Partition function of an Ising antiferromagnet on a small-world ring

Spins σ = ±1 on sites a to k have H = −ΣJσσ′ over 20 bonds.
J = −1: ab, ag, ak, bc, bd, bk, cd, cf, cj, de, ef, ek, fg, gh, gi, hi, hk, ij, ik, jk
Bound ln Z at kT = 2.

Bounds are rounded outwards (lower ones down, upper ones up), and the gaps between them come from the printed numbers.

As a trial state, keep only the tree ag, ak, bc, cf, cj, de, ef, gi, hk, jk. Correlations multiply along it, with t = tanh(1/2) = 0.4621, so the other bonds' J⟨σσ⟩ are: ab via kjc, −t⁴; bd via cfe, −t⁴; bk via cj, t³; cd via fe, t³; ek via fcj, −t⁴; fg via cjka, t⁵; gh via ak, t³; hi via kag, −t⁴; ij via gak, −t⁴; ik via ga, t³. Gibbs–Bogoliubov adds (4t³ − 5t⁴ + t⁵)/T to 11 ln 2 + 10 ln cosh(1/2), so ln Z ≥ 8.919. Retuning the tree's correlations gives 8.938, with ag moving most, to −0.60.

If a random tree contains each bond with probability ρ, then H is the mean of tree models with couplings J/ρ, and convexity bounds ln Z from above. With the two trees
ab, ag, bd, bk, cf, cj, ek, gh, ik, jk
ak, bc, cd, de, ef, fg, gi, hi, hk, ij
equally likely, ln Z ≤ 11 ln 2 + 10 ln cosh(1) ≤ 11.963. Over all 28,496 spanning trees, ρ is the effective resistance: it runs from about 0.39 on ik to about 0.58 on fg. The unrounded values give 11.983.

Any n sites can hold Σρ ≤ n − 1, and within that limit the best ρ evens out |J|/ρ. The densest part is the whole graph, with Σ|J| = 20 for ten tree bonds. So ln Z ≤ 11 ln 2 + 10 ln cosh(1) ≤ 11.963, whatever the signs.

Splitting Z by the relative signs of some spins merges them into one, which feels the sum of their fields. Each line bounds one branch's ln Z with its own best ρ, after any constant ΣJσσ′/T among the merged spins.
h = i: field −2g − j − 2k; −1/2 + 10 ln 2 + 9 ln cosh(19/18) ≤ 10.722
h = −i: field j; 1/2 + 10 ln 2 + 8 ln cosh(7/8) + ln cosh(1/2) ≤ 10.289
h = i = k: field −a − b − e − 2g − 2j; −3/2 + 9 ln 2 + 8 ln cosh(17/16) ≤ 8.596
h = i = −k: field a + b + e − 2g; 1/2 + 9 ln 2 + 7 ln cosh(1) + ln cosh(1/2) ≤ 9.895
h = −i = k: field −a − b − e; 1/2 + 9 ln 2 + 7 ln cosh(6/7) + ln cosh(1/2) ≤ 9.166
h = −i = −k: field a + b + e + 2j; 1/2 + 9 ln 2 + ln cosh(1) + 7 ln cosh(13/14) ≤ 9.836
h = i = k = a: field −2b − e − 3g − 2j; −2 + 8 ln 2 + ln cosh(3/2) + 6 ln cosh(13/12) ≤ 7.39249
h = i = k = −a: field −e − g − 2j; −1 + 8 ln 2 + ln cosh(1) + 6 ln cosh(5/6) ≤ 6.85813
h = i = −k = a: field e − 3g; 1 + 8 ln 2 + ln cosh(3/2) + 5 ln cosh(4/5) + ln cosh(1/2) ≤ 8.97450
h = i = −k = −a: field 2b + e − g; 8 ln 2 + ln cosh(1) + 5 ln cosh(9/10) + ln cosh(1/2) ≤ 7.89823
h = −i = k = a: field −2b − e − g; 8 ln 2 + ln cosh(1) + 5 ln cosh(9/10) + ln cosh(1/2) ≤ 7.89823
h = −i = k = −a: field −e + g; 1 + 8 ln 2 + 6 ln cosh(3/4) + ln cosh(1/2) ≤ 8.21489
h = −i = −k = a: field e − g + 2j; 1 + 8 ln 2 + ln cosh(1) + 6 ln cosh(5/6) ≤ 8.85813
h = −i = −k = −a: field 2b + e + g + 2j; 8 ln 2 + 7 ln cosh(1) ≤ 8.58165
The table sums Z over these branches and those of further splits, giving each its own retuned tree for the lower bound. The spins are picked greedily for the upper bound, in an untimed search. Gaps are relative to ln Z − 11 ln 2, which by enumeration is 1.961.
spins merged | ln Z ≥ | ln Z ≤ | gap | time
hi | 9.132 | 11.222 | 107% | 0.1 s
hik | 9.227 | 10.888 | 85% | 0.2 s
hika | 9.321 | 10.371 | 54% | 0.3 s
hikaf | 9.481 | 10.161 | 35% | 0.5 s
hikafc | 9.520 | 9.949 | 22% | 0.7 s
hikafcd | 9.586 | 9.587 | 0.051% | 0.1 s

Of five rings of 3 bonds, all are frustrated; of seven rings of 4 bonds, none is frustrated. Enumeration gives the levels −10 (×22), −8 (×86), −6 (×166), −4 (×248), … and ln Z = 9.586. Bethe's choice ρ = 1 gives 10.027, which the bounds already show to be too high. At other temperatures, without branching, ln Z is bounded as follows.
T | tree ≥ | exact | reweighted ≤
8 | 7.70 | 7.77 | 7.94
4 | 7.94 | 8.18 | 8.83
1 | 12.62 | 13.62 | 20.88
1/2 | 22.13 | 23.16 | 40.70